Rabi model with a Stark term and a Kerr term: lowest level of a sector

A doublet (σz = ±1, σ₊ = σ₋† = |↑⟩⟨↓|) couples to an untruncated oscillator a. In units of a's quantum,
H = a†a + 0.1σz − 0.25σz a†a + 0.25a†²a² + (a + a†)(σ₊ + σ₋).
Enclose the lowest energy E among the states that H connects to |0,↓⟩ (no quanta).

Bounds are rounded outwards (lower ones down, upper ones up). Gaps, misses and percentage errors come from the printed numbers.

aσ₊ annihilates |0,↓⟩, and a†σ₊ and a†σ₋ alternately generate |0,↓⟩, |1,↑⟩, |2,↓⟩, |3,↑⟩, |4,↓⟩, …. In this chain d(n) = ⟨n|H|n⟩ and β(n) = ⟨n−1|H|n⟩², counting sites from 0.
|2j,↓⟩: d(2j) = 2j − 0.1 + 0.25(2j) + 0.25(2j)(2j−1) = j² + 2j − 0.1, β(2j) = 2j.
|2j+1,↑⟩: d(2j+1) = (2j+1) + 0.1 − 0.25(2j+1) + 0.25(2j+1)(2j) = j² + 2j + 0.85, β(2j+1) = 2j+1.
Thus d = −0.1, 0.85, 2.9, 3.85, 7.9, 8.85, 14.9, 15.85, … and β = 0, 1, 2, 3, 4, 5, 6, 7, ….

For any weight q > 0, a link can lower the energy by at most qψ(n)² + (β/q)ψ(n−1)², by a completed square. So H ≥ diag R, with R(n) = d(n) − q(n) − β(n+1)/q(n+1) and q(0) = 0. The weights q(2j) = 1.25(2j) and q(2j+1) = 2j+1 give
R(2j) = j² + 2j − 0.1 − 1.25(2j) − 1 = j² − 0.5j − 1.1,
R(2j+1) = j² + 2j + 0.85 − (2j+1) − 0.8 = j² − 0.95.
So R = −1.1, −0.95, −0.6, 0.05, 1.9, … and E ≥ R(0) = −1.1.

Now keep sites 0 to 5 exact. For the tail, q(2j) = 1.25(2j) and q(2j+1) = 1.25(2j+1) give
R(2j) = j² + 2j − 0.1 − 1.25(2j) − 0.8 = j² − 0.5j − 0.9,
R(2j+1) = j² + 2j + 0.85 − 1.25(2j+1) − 0.8 = j² − 0.5j − 1.2.
Beyond site 5, R(n) ≥ R(7) = 6.3 ≥ x = −0.955, so there the pivots of H − x, eliminated inwards by p(n) = d(n) − x − β(n+1)/p(n+1), are at least q(n). From q(6) = 7.5, rounding down:
p(5): 9.805 − 6/7.5 → 9.005
p(4): 8.855 − 5/9.005 → 8.299
p(3): 4.805 − 4/8.299 → 4.323
p(2): 3.855 − 3/4.323 → 3.161
p(1): 1.805 − 2/3.161 → 1.172
p(0): 0.855 − 1/1.172 → 0.001
All are positive, so E ≥ −0.955. The state ψ = (50, −43, 19, −8, 2) has Σψ² = 4778 and Σdψ² = −250 + 1571.65 + 1046.9 + 246.4 + 31.6 = 2646.55, and the links subtract 2(2150√1 + 817√2 + 152√3 + 16√4) ≥ 7201.3, so ⟨H⟩ ≤ (2646.55 − 7201.3)/4778 ≤ −0.953.

The coupling lowers the level by S = d(0) − E ≈ 0.854. Each row is a separate certificate, whose pivots keep more digits than the worked ones.
last site kept | lower (pivots) | upper (chain cut there) | gap/S | time
1 | −1.03 | −0.73 | 0.35 | 3 ms
2 | −0.963 | −0.909 | 0.063 | 4 ms
3 | −0.9583 | −0.9487 | 0.011 | 4 ms
4 | −0.95415 | −0.95359 | 6.6e-4 | 3 ms
6 | −0.95394329 | −0.95394247 | 9.6e-7 | 3 ms
7 | −0.953942905 | −0.953942883 | 2.6e-8 | 3 ms

The bound −1.1 misses by 17% of S, of which 77% is ⟨R⟩ − R(0) and 23% the dropped squares. Uncertified, ⟨a†a⟩ ≈ 0.578 and ⟨σz⟩ ≈ −0.208.

Second-order perturbation theory about site 0 gives −0.1 − 1/0.95 ≈ −1.153, which is too low by 23% of S. Fourth order adds (1/0.95²)(1/0.95 − 2/3) ≈ 0.428, and the sum, −0.725, is too high by 27% of S. Without the odd links (rotating-wave approximation) the lowest level is the unpaired |0,↓⟩, at −0.1, which is too high by 100% of S.

With the couplings scaled by λ, new round weights, and the miss and S taken from each row's upper bound:
λ | bound from the least R | E | its miss/S
0.25 | −0.2000 | [−0.1643, −0.1642] | 56%
0.5 | −0.35000 | [−0.34287, −0.34286] | 2.9%
1.5 | −1.9000 | [−1.8282, −1.8281] | 4.2%
2 | −3.450 | [−2.920, −2.919] | 19%
3 | −6.300 | [−5.602, −5.601] | 13%